A correlation in the repulsive lattice gas on the simple cubic lattice

The infinite simple cubic lattice has a site at each integer (x,y,z). Bonds join sites that differ by (1,0,0), (0,1,0) or (0,0,1). Each site holds n = 0 or 1 particles. The Boltzmann weight has a factor (1/2)^(nᵢnⱼ) for each bond and 4^nᵢ for each site. Bound ⟨nᵢnⱼ⟩ on sites (0,0,0) and (1,0,0), averaged over the lattice's symmetries, in any periodic Gibbs state.

Bounds are rounded outwards (lower ones down, upper ones up), and the gaps between them come from the printed numbers.

Averaging over lattice symmetries keeps a state Gibbs. In a Gibbs state any finite set of free sites has Boltzmann probabilities given its boundary (the Dobrushin–Lanford–Ruelle equations), but the boundary's distribution is unknown. So any quantity's average lies between its least and greatest conditional mean, and terms that average to zero by symmetry may be added to it first. The tables give these conditional means, with one boundary state for each distinct row of means, and in each ⟨X⟩ is the wanted average.

Let site 0 = (0,0,0) be free, with the boundary 1 = (1,0,0), 2 = (−1,0,0), 3 = (0,1,0), 4 = (0,−1,0), 5 = (0,0,1), 6 = (0,0,−1). Take X = (n₀n₁ + n₀n₂ + n₀n₃ + n₀n₄ + n₀n₅ + n₀n₆)/6, Y = n₀ and V = (n₁ + n₂ + n₃ + n₄ + n₅ + n₆)/6. By symmetry ⟨Y⟩ = ⟨V⟩.
boundary | odds 0:1 | X | Y | V | X + (1/30)(Y − V)
000000 | 1:4 | 0 | 4/5 | 0 | 2/75
000001 | 1:2 | 1/9 | 2/3 | 1/6 | 0.128
000011 | 1:1 | 1/6 | 1/2 | 1/3 | 0.172
000111 | 2:1 | 1/6 | 1/3 | 1/2 | 0.161
001111 | 4:1 | 2/15 | 1/5 | 2/3 | 0.118
011111 | 8:1 | 5/54 | 1/9 | 5/6 | 0.069
111111 | 16:1 | 1/17 | 1/17 | 1 | 0.027
X + (1/30)(Y − V) is least at 000000, so ⟨X⟩ ≥ 2/75. X is greatest at 000011 and 000111, so ⟨X⟩ ≤ 1/6.

Using every such identity gives a linear program for the boundary states' probabilities. Each row below adds one set of free sites, which replaces any that it contains. Gaps are relative to |⟨nᵢnⱼ⟩|, which is 0.133 at the Monte Carlo estimate.
region added | unknowns | ⟨nᵢnⱼ⟩ ≥ | ⟨nᵢnⱼ⟩ ≤ | gap | time
each single site | 10 | 0.027 | 0.167 | 105% | 0.04 s
(0,0,0), (0,0,1) | 123 | 0.092 | 0.155 | 47% | 0.1 s
(0,0,0), (0,0,1), (0,0,2) | 1,422 | 0.099 | 0.152 | 40% | 3 s

In row 2, the range is [0.006, 0.471] from one region and its own symmetries alone, [0.068, 0.266] with identities between single sites and [0.091, 0.155] with those between pairs. With the weight (1/2)^(nᵢnⱼ) changed to w^(nᵢnⱼ), row 2 gives [0.003, 0.052] at w = 1/5, [0.020, 0.089] at w = 1/3, [0.232, 0.261] at w = 2/3 and [0.381, 0.389] at w = 4/5.